Replacing the long-range repulsion in a 12-dot piece of the square lattice by a short-range lower bound

The dots, with one orbital each, lie on a square grid:

     1       2
 3   4   5   6   7   8
 9  10          11  12

The 13 nearest-neighbour bonds are 3–4–5–6–7–8, 9–10, 11–12, 1–4, 2–6, 3–9, 4–10, 7–11 and 8–12. The Hamiltonian is H = −t Σ hᵢⱼ + U Σ nᵢ↑nᵢ↓ + Σ Vᵢⱼnᵢnⱼ, where hᵢⱼ = Σσ (c†ᵢσ cⱼσ + h.c.) hops along a bond. Here t = 1 and U = 8, so energies are in units of t. The last sum has each pair of dots once. At r spacings apart, Vᵢⱼ is 4/r rounded to 0.01.

E₀ is the lowest energy of this finite extended Hubbard model with three electrons. How much of the repulsion can a short-range model keep, while staying below it as an operator?

Bounds are rounded outwards (lower ones down, upper ones up), and the uniform repulsion W is rounded down. Errors come from the printed numbers.

Up to one-body terms the repulsion is ½Σᵢⱼ Vᵢⱼnᵢnⱼ, with Vᵢᵢ = U. Some of its rows are:
dot 1: 8.00, 2.00, 2.83, 4.00, 2.83, 1.79, 1.26, 0.97, 1.79, 2.00, 1.11, 0.89
dot 2: 2.00, 8.00, 1.26, 1.79, 2.83, 4.00, 2.83, 1.79, 1.11, 1.41, 1.79, 1.41
dot 3: 2.83, 1.26, 8.00, 4.00, 2.00, 1.33, 1.00, 0.80, 4.00, 2.83, 0.97, 0.78
dot 4: 4.00, 1.79, 4.00, 8.00, 4.00, 2.00, 1.33, 1.00, 2.83, 4.00, 1.26, 0.97
dot 5: 2.83, 2.83, 2.00, 4.00, 8.00, 4.00, 2.00, 1.33, 1.79, 2.83, 1.79, 1.26
dot 6: 1.79, 4.00, 1.33, 2.00, 4.00, 8.00, 4.00, 2.00, 1.26, 1.79, 2.83, 1.79

Put xᵢ = nᵢ − ρᵢ, with ρ = (0.05, 0.21, 0.3, 0.25, 0.19, 0.36, 0.19, 0.32, 0.35, 0.18, 0.18, 0.42) rounded from the density of H's numerical ground state and adjusted so that Σxᵢ = 0; all eigenvalues below are on such neutral vectors. If V − W is positive semidefinite on them, dropping ½x·(V − W)x can only lower the energy. This is Onsager's argument, and it leaves the repulsion W and a one-body potential. The simpler model's ground state, tried in the full H, also gives an upper bound. A uniform on-site W can be as large as V's least eigenvalue, 2.490, whose charge pattern is (0.09, 0.04, 0.27, −0.51, 0.37, −0.40, 0.38, −0.25, −0.21, 0.24, −0.17, 0.15). With W = 2.49, the dropped term's mean in H's numerical ground state is spread over V's eigenvectors as follows.

eigenvalue v | ⟨x²⟩ along it | ½(v − 2.49)⟨x²⟩
2.490 | 0.2549 | 0.000
2.739 | 0.2660 | 0.033
3.159 | 0.2919 | 0.098
3.811 | 0.2434 | 0.161
4.397 | 0.1972 | 0.188
4.789 | 0.2542 | 0.292
5.184 | 0.2229 | 0.300
5.871 | 0.1914 | 0.324
6.890 | 0.1336 | 0.294
9.619 | 0.0783 | 0.279
15.845 | 0.0405 | 0.270

A small semidefinite program then chooses, for each of three ranges, a W that is positive semidefinite on neutral vectors and makes that mean nearly least, and V − W ⪰ 0 is checked exactly after rounding. The longest-ranged W is not shown. The table has each entry where some W isn't 0.

dot or pair | V | W on-site | W up to one bond
1 | 8.00 | 4.23 | 3.83
2 | 8.00 | 4.94 | 4.98
3 | 8.00 | 3.19 | 4.72
4 | 8.00 | 1.42 | 4.57
5 | 8.00 | 3.34 | 3.54
6 | 8.00 | 2.04 | 4.91
7 | 8.00 | 1.79 | 3.31
8 | 8.00 | 2.74 | 5.72
9 | 8.00 | 2.76 | 5.32
10 | 8.00 | 3.32 | 4.50
11 | 8.00 | 2.61 | 3.77
12 | 8.00 | 3.36 | 6.18
1–4 | 4.00 | 0 | 1.40
2–6 | 4.00 | 0 | 1.41
3–4 | 4.00 | 0 | 0.90
3–9 | 4.00 | 0 | 1.29
4–5 | 4.00 | 0 | 1.10
4–10 | 4.00 | 0 | 0.72
5–6 | 4.00 | 0 | 0.97
6–7 | 4.00 | 0 | 0.92
7–8 | 4.00 | 0 | 0.73
7–11 | 4.00 | 0 | 0.07
8–12 | 4.00 | 0 | 2.01
9–10 | 4.00 | 0 | 1.26
11–12 | 4.00 | 0 | 1.30

Each interacting model's energy is certified by Cholesky factorization in every spin sector, in about 0.06 s. The best determinant found gives −1.150, which is 0.121 above the last row's upper bound. Errors are measured from that bound, as shares of this correlation energy.

W | largest eigenvalue of V − W | dropped term's mean in H's state | Σ⟨nᵢ↑nᵢ↓⟩ in the simpler model | E₀ ≥ | E₀ ≤ | lower bound's error
none (Hartree) | 15.85 | 4.946 | 0.26 | −7.649 | 0.814 | 5271%
uniform on-site | 13.36 | 2.239 | 0.08 | −4.242 | −0.668 | 2455%
on-site | 13.16 | 1.823 | 0.10 | −3.841 | −0.680 | 2124%
up to one bond | 9.11 | 0.636 | 0.04 | −2.165 | −1.001 | 739%
up to two bonds | 5.18 | 0.247 | 0.02 | −1.549 | −1.228 | 230%
all of V | 0.00 | 0.000 | 0.02 | −1.272 | −1.271 | –

A lower bound loses the dropped mean plus whatever the simpler model gains by relaxing: in the row “on-site”, 1.823 + 0.747 = 2.570. Cutting V off in the fluctuations x, while keeping the one-body potential, isn't safe. Taking U alone or U and the bonds' Vᵢⱼ as W leaves least eigenvalues of −5.51 and −4.91 in V − W, and gives energies of about 2.172 and −0.557, both above E₀.